Thermal correlation of the spin-½ XYZ model on the hyperkagome lattice at T = 20

The infinite hyperkagome lattice has sites A to F in each cell (x,y,z). The bonds are A–B(1,0,0), A–C, A–D, A–F(0,0,−1), B–C, B–E, B–F(−1,0,−1), C–D, C–E, D–E(0,−1,0), D–F, E–F(0,1,0) and their translates, where a bare letter means cell 0. Each site has Pauli matrices X, Y, Z, and H is the sum of XᵢXⱼ − 2 YᵢYⱼ + 3 ZᵢZⱼ over bonds. Bound ⟨Z₁Z₂⟩, where spin 1 is on A and spin 2 is on B(1,0,0), in any equilibrium state at temperature T = 20 that has all of H's symmetries.

Bounds are rounded outwards (lower ones down, upper ones up), unless marked "about". Gaps come from the printed numbers.

In equilibrium no local operator a can lower the free energy, which gives the energy–entropy balance ⟨a†[H,a]⟩/T ≥ ⟨a†a⟩ ln(⟨a†a⟩/⟨aa†⟩). The right side is convex, and so at least its tangent (1 + t)⟨a†a⟩ − c⟨aa†⟩ whenever c ≥ eᵗ.

Number the nearby sites 3 = C, 4 = D, 5 = F(0,0,−1), 6 = C(1,0,0), 7 = E(1,0,0). Then [H, X₁] = 4iZ₁Y₂ + 6iY₁Z₂ + 4iZ₁Y₃ + 6iY₁Z₃ + 4iZ₁Y₄ + 6iY₁Z₄ + 4iZ₁Y₅ + 6iY₁Z₅ and [H, Z₁] = −2iY₁X₂ − 4iX₁Y₂ − 2iY₁X₃ − 4iX₁Y₃ − 2iY₁X₄ − 4iX₁Y₄ − 2iY₁X₅ − 4iX₁Y₅, and so on. Symmetry, with complex conjugation, reduces the averages needed below to m₁ = ⟨Z₁Z₂⟩, m₂ = ⟨X₁X₂⟩, m₃ = ⟨Y₁Y₂⟩, m₄ = ⟨Z₂Z₃⟩, m₅ = ⟨Z₂Z₄⟩, m₆ = ⟨X₂X₃⟩, m₇ = ⟨X₂X₄⟩, m₈ = ⟨Y₂Y₃⟩ and m₉ = ⟨Y₂Y₄⟩. Each inequality is scaled to whole numbers.

For a lower bound:
The positive operator (1 + Z₂Z₅)(1 + Z₁Z₅) gives 1 + 3m₁ ≥ 0.
So m₁ ≥ −1/3.

For an upper bound:
a = X₁X₂ + Y₁Y₂ has ⟨a†a⟩ = 2 − 2m₁, ⟨aa†⟩ = 2 − 2m₁ and ⟨a†[H,a]⟩ = −48m₁ − 12m₂ + 24m₃ + 24m₄ + 24m₅, and with t = 0, c = 1 gives −4m₁ − m₂ + 2m₃ + 2m₄ + 2m₅ ≥ 0.
a = −iY₂ + X₁Z₂ − iY₁ has ⟨a†a⟩ = 3 + 2m₁ − 2m₂ + 2m₃, ⟨aa†⟩ = 3 − 2m₁ + 2m₂ + 2m₃ and ⟨a†[H,a]⟩ = −8 − 80m₁ − 8m₂ + 16m₃ − 12m₄ − 12m₅ + 4m₆ + 4m₇, and with t = 1/8, c = 17/15 gives −45 − 1022m₁ + 494m₂ + 98m₃ − 72m₄ − 72m₅ + 24m₆ + 24m₇ ≥ 0.
a = −iY₂ − X₁Z₂ + iY₁ + Z₁X₂ has ⟨a†a⟩ = 4 + 4m₁ + 4m₂ − 4m₃, ⟨aa†⟩ = 4 − 4m₁ − 4m₂ − 4m₃ and ⟨a†[H,a]⟩ = −32 − 128m₁ − 64m₂ + 64m₃ − 24m₄ − 24m₅ − 8m₆ − 8m₇ − 16m₈ − 16m₉, and with t = −1/4, c = 11/14 gives −51 − 439m₁ − 327m₂ + 107m₃ − 42m₄ − 42m₅ − 14m₆ − 14m₇ − 28m₈ − 28m₉ ≥ 0.
a = X₂ − X₁ + iY₁Z₂ − iZ₁Y₂ has ⟨a†a⟩ = 4 + 4m₁ − 4m₂ + 4m₃, ⟨aa†⟩ = 4 − 4m₁ − 4m₂ − 4m₃ and ⟨a†[H,a]⟩ = −8 − 104m₁ − 8m₂ + 56m₃ − 24m₄ − 24m₅ + 8m₆ + 8m₇ + 16m₈ + 16m₉, and with t = 1/2, c = 5/3 gives 2 − 134m₁ − 8m₂ − 74m₃ − 9m₄ − 9m₅ + 3m₆ + 3m₇ + 6m₈ + 6m₉ ≥ 0.
Added with weights 425, 5, 6, 27, these make −477 − 13062m₁ − 133m₂ − 16m₃ − 5m₄ − 5m₅ + 117m₆ + 117m₇ − 6m₈ − 6m₉ ≥ 0. As no m exceeds 1 in size, m₁ ≤ −12/2177, about −0.006.

Imposing this for every a on k connected sites, at 12 equally spaced t up to ±0.6875, with stationarity and positive density matrices on k + 1 sites, is a semidefinite program. Gaps are relative to the size of a 14-site cluster's uncertified −0.12.
k | shapes of k sites | unknown averages | m₁ ≥ | m₁ ≤ | gap | time
1 | 1 | 3 | −1.000 | 0.288 | 1073% | 0.1 s
2 | 1 | 9 | −0.332 | −0.036 | 247% | 0.2 s
3 | 3 | 90 | −0.174 | −0.070 | 87% | 4 s

At k = 3, the range is [−0.334, 0.975] without the balance inequalities, [−0.323, −0.069] with only the negative t, [−0.174, −0.065] with only the positive t, and [−0.183, −0.068] with four t up to ±0.5625. Leaving out stationarity changes neither end by as much as 0.001. At other temperatures, with the t spaced to suit, it is [−0.040, −0.030] at T = 80, [−0.084, −0.051] at T = 40, [−0.300, −0.069] at T = 10 and [−0.334, −0.045] at T = 5.